A ring of 22 squares around 1/2 of a flux quantum

· · A B C · ·
· · D ○ E F G
· · H ○ ○ I ·
J K L M ○ N O
P Q R S T U ·
· V · · · · ·

A flux f = 1/2 threads the hole ○, and the lettered unit squares are field-free, with Neumann walls. Bound the lowest eigenvalue λ₁ of the continuum magnetic Laplacian.

Bounds, including those on the difference between two levels, are rounded outwards (lower ones down, upper ones up). Gaps and that difference come from the printed bounds.

For an upper bound, let ψ have constant modulus, and let its phase change only across the strips from the hole to the outside: B, D, H, I and T of length 1; CE, MS and NO of length 2; EFG of length 3; JKLM of length 4. They cross at right angles in E and M, and add like resistors, to Σ1/length = 85/12, so λ₁ ≤ π²/(22×85/12) ≤ 0.0634.

From below, split ψ into its means on the squares and a remainder, which costs at least π². That gives 1/λ₁ ≤ 1/a + 1/π², where a is the lowest level of the squares' graph Laplacian, with the phase π on ST. Less 0.0249, that matrix has these Gaussian pivots:

square | neighbours | diagonal | pivot
A | B D | 1.9751 | 1.975
B | A C | 1.9751 | 1.469
C | B E | 1.9751 | 1.294
D | A H | 1.9751 | 1.202
E | C F | 1.9751 | 1.143
F | E G I | 2.9751 | 2.101
G | F | 0.9751 | 0.499
H | D L | 1.9751 | 1.066
I | F N | 1.9751 | 1.014
J | K P | 1.9751 | 1.975
K | J L Q | 2.9751 | 2.469
L | H K M R | 3.9751 | 2.603
M | L S | 1.9751 | 1.591
N | I O U | 2.9751 | 1.976
O | N | 0.9751 | 0.469
P | J Q | 1.9751 | 1.345
Q | K P R V | 3.9751 | 2.338
R | L Q S | 2.9751 | 1.775
S | M R T | 2.9751 | 1.339
T | S U | 1.9751 | 1.228
U | N T | 1.9751 | 0.238
V | Q | 0.9751 | 0.00084

All 22 are positive, so a > 0.0249 and λ₁ ≥ 0.0248. On Crouzeix–Raviart triangles of diameter h:

h | edges | Liu's bound | linear Ritz | gap/Ritz | time
1 | 151 | 0.0285 | 0.0371 | 23% | 10 ms
1/2 | 566 | 0.0305 | 0.0340 | 10% | 30 ms
1/4 | 2188 | 0.0314 | 0.0329 | 4.6% | 60 ms
1/8 | 8600 | 0.03187 | 0.03242 | 1.7% | 0.3 s

Given Liu's bound on a higher level, Lehmann–Goerisch with quartic elements encloses two.

f | graph bound | given | λ₁ | λ₂ | strips' bound
1/10 | 0.00137 | λ₃ ≥ 0.256 | 0.001754 to 0.001755 | 0.1101 to 0.1102 | 6π²/23375 ≤ 0.00254
1/5 | 0.00544 | λ₃ ≥ 0.264 | 0.006929 to 0.006930 | 0.09776 to 0.09778 | 24π²/23375 ≤ 0.0102
3/10 | 0.0118 | λ₃ ≥ 0.272 | 0.01518 to 0.01519 | 0.08174 to 0.08176 | 54π²/23375 ≤ 0.0229
2/5 | 0.0198 | λ₃ ≥ 0.277 | 0.02542 to 0.02544 | 0.06587 to 0.06588 | 96π²/23375 ≤ 0.0406
9/20 | 0.0233 | λ₃ ≥ 0.279 | 0.03004 to 0.03006 | 0.05974 to 0.05975 | 243π²/46750 ≤ 0.0514
1/2 | 0.0248 | λ₃ ≥ 0.279 | 0.03213 to 0.03214 | 0.05714 to 0.05715 | 6π²/935 ≤ 0.0634

At f = 1/2 they avoid crossing by 0.0250 to 0.0251, and the lower quartic state has these probabilities, in percent and uncertified:

   ·    ·  1.8  0.7  0.1    ·    ·
   ·    ·  3.2    ○ <0.1  0.3  0.4
   ·    ·  5.4    ○    ○  1.1    ·
 9.1  8.3  7.2  6.9    ○  2.5  2.5
 9.2  8.7  7.8  6.7  5.2  3.8    ·
   ·  9.1    ·    ·    ·    ·    ·